A rational local energy for a quadratic-plus-quartic potential on the line

(a) A particle on the line has H = −d²/dx² + V with V = x⁴/4 + x² (ħ²/2m = 1). E₀ is its lowest energy. Bound E₀ by Barta's inequality, with a polynomial factor in the positive function, and by a trial state.
(b) As in (a), with V = x⁴/4 + 2x².

Bounds are rounded outwards (lower ones down, upper ones up). Gaps and percentages come from the rounded numbers as printed.

(a) The ground state has no node, so work among even states. By symmetry all formulas are written for x > 0.

If ψ > 0 and U = Hψ/ψ, the energy of any gψ is ∫ψ²(g′² + Ug²), so E₀ ≥ inf U.

Take ψ = φ = e^(−9x²/16). Then
  ψ′/φ = −9x/8
  ψ″/φ = 81x²/64 − 9/8
  U = x⁴/4 − 17x²/64 + 9/8
  U − 21/20 = x⁴/4 − 17x²/64 + 3/40 = (1/4)(x² − 17/32)² + 91/20480 ≥ 0
so E₀ ≥ 21/20 = 1.05.

Take ψ = (1 + 47x²/200)φ with φ = e^(−4x²/5). Then
  ψ′/φ = −47x³/125 − 113x/100
  ψ″/φ = 376x⁴/625 + 17x²/25 − 113/100
  U = (47x⁶/800 − 583x⁴/5000 + 8x²/25 + 113/100)/(1 + 47x²/200)
  (47x² + 200)(U − 9/8) = 47x⁶/4 − 583x⁴/25 + 89x²/8 + 1 = (47/4)x²(x² − 1)² + (9/50)(x² − 125/72)² + 527/1152 ≥ 0
so E₀ ≥ 9/8 = 1.125.

Take ψ = (1 + 2x²/5 + 7x⁴/125)φ with φ = e^(−97x²/100). Then
  ψ′/φ = −679x⁵/6250 − 69x³/125 − 57x/50
  ψ″/φ = 65863x⁶/312500 + 1649x⁴/3125 + 1389x²/2500 − 57/50
  U = (7x⁸/500 − 17113x⁶/312500 + 1529x⁴/12500 + 1111x²/2500 + 57/50)/(1 + 2x²/5 + 7x⁴/125)
  (7x⁴ + 50x² + 125)(U − 91/80) = 7x⁸/4 − 17113x⁶/2500 + 2931x⁴/400 − 53x²/40 + 5/16 = (x² − 15/8)²[(7/4)(x² − 1/5)² + 4173x²/10000 + 17/900] + 7529x⁴/288000 + 169x²/76800 ≥ 0
so E₀ ≥ 91/80 = 1.1375.

Upper bound. The mean energy of any trial state is at least E₀. The state ψ = e^(−ax²/2) has ⟨xⁿ⁺²⟩/⟨xⁿ⟩ = (n + 1)/(2a), and kinetic energy a/2. So ⟨H⟩ = a/2 + 3/(16a²) + 1/(2a), which has a minimum near a = 1.26, and a = 5/4 gives E₀ ≤ 5/8 + 3/25 + 2/5 = 229/200 = 1.145.

A more flexible state does better. Take ψ = (1 + 9x²/32)φ with φ = e^(−27x²/32), so that ψ′/φ = −243x³/512 − 9x/8. Averaging over the normalized φ², ⟨xⁿ⁺²⟩/⟨xⁿ⟩ = 8(n + 1)/27, so ⟨x²⟩ = 8/27, ⟨x⁴⟩ = 64/243, ⟨x⁶⟩ = 2560/6561 and ⟨x⁸⟩ = 143360/177147. Then
  norm = ⟨81x⁴/1024 + 9x²/16 + 1⟩ = 1/48 + 1/6 + 1 = 19/16
  kinetic = ⟨59049x⁶/262144 + 2187x⁴/2048 + 81x²/64⟩ = 45/512 + 9/32 + 3/8 = 381/512
  potential = ⟨81x⁸/4096 + 225x⁶/1024 + 13x⁴/16 + x²⟩ = 35/2187 + 125/1458 + 52/243 + 8/27 = 2677/4374
and E₀ ≤ (381/512 + 2677/4374)/(19/16) < 1.14204.

So 1.13750 ≤ E₀ ≤ 1.14204, a gap of 0.40% of the zero-point energy. Numerically (uncertified) E₀ ≈ 1.141902. On the same scale the lower bounds 1.05000, 1.12500 and 1.13750 miss it by 8.0%, 1.5% and 0.39%, and the upper bounds 1.14500 and 1.14204 by 0.27% and 0.012%.

(b) Take ψ = φ = e^(−3x²/4). Then
  ψ′/φ = −3x/2
  ψ″/φ = 9x²/4 − 3/2
  U = x⁴/4 − x²/4 + 3/2
  U − 23/16 = x⁴/4 − x²/4 + 1/16 = (1/4)(x² − 1/2)² ≥ 0
so E₀ ≥ 23/16 = 1.4375.

Take ψ = (1 + 41x²/200)φ with φ = e^(−19x²/20). Then
  ψ′/φ = −779x³/2000 − 149x/100
  ψ″/φ = 14801x⁴/20000 + 133x²/80 − 149/100
  U = (41x⁶/800 − 1601x⁴/20000 + 27x²/80 + 149/100)/(1 + 41x²/200)
  (41x² + 200)(U − 149/100) = 41x⁶/4 − 1601x⁴/100 + 641x²/100 = (41/4)x²(x² − 1601/2050)² + 64899x²/410000 ≥ 0
so E₀ ≥ 149/100 = 1.49.

Upper bound. The state ψ = e^(−ax²/2) has ⟨xⁿ⁺²⟩/⟨xⁿ⟩ = (n + 1)/(2a), and kinetic energy a/2. So ⟨H⟩ = a/2 + 3/(16a²) + 1/a, which has a minimum near a = 1.57, and a = 8/5 gives E₀ ≤ 4/5 + 75/1024 + 5/8 = 7671/5120 < 1.498243.

A more flexible state does better. Take ψ = (1 + 4x²/15)φ with φ = e^(−x²), so that ψ′/φ = −8x³/15 − 22x/15. Averaging over the normalized φ², ⟨xⁿ⁺²⟩/⟨xⁿ⟩ = (n + 1)/4, so ⟨x²⟩ = 1/4, ⟨x⁴⟩ = 3/16, ⟨x⁶⟩ = 15/64 and ⟨x⁸⟩ = 105/256. Then
  norm = ⟨16x⁴/225 + 8x²/15 + 1⟩ = 1/75 + 2/15 + 1 = 86/75
  kinetic = ⟨64x⁶/225 + 352x⁴/225 + 484x²/225⟩ = 1/15 + 22/75 + 121/225 = 202/225
  potential = ⟨4x⁸/225 + 62x⁶/225 + 79x⁴/60 + 2x²⟩ = 7/960 + 31/480 + 79/320 + 1/2 = 131/160
and E₀ ≤ (202/225 + 131/160)/(86/75) = 12359/8256 < 1.496972.

So 1.490000 ≤ E₀ ≤ 1.496972, a gap of 0.47% of the zero-point energy. Numerically (uncertified) E₀ ≈ 1.4969234. On the same scale the lower bounds 1.437500 and 1.490000 miss it by 4.0% and 0.46%, and the upper bounds 1.498243 and 1.496972 by 0.088% and 0.0032%.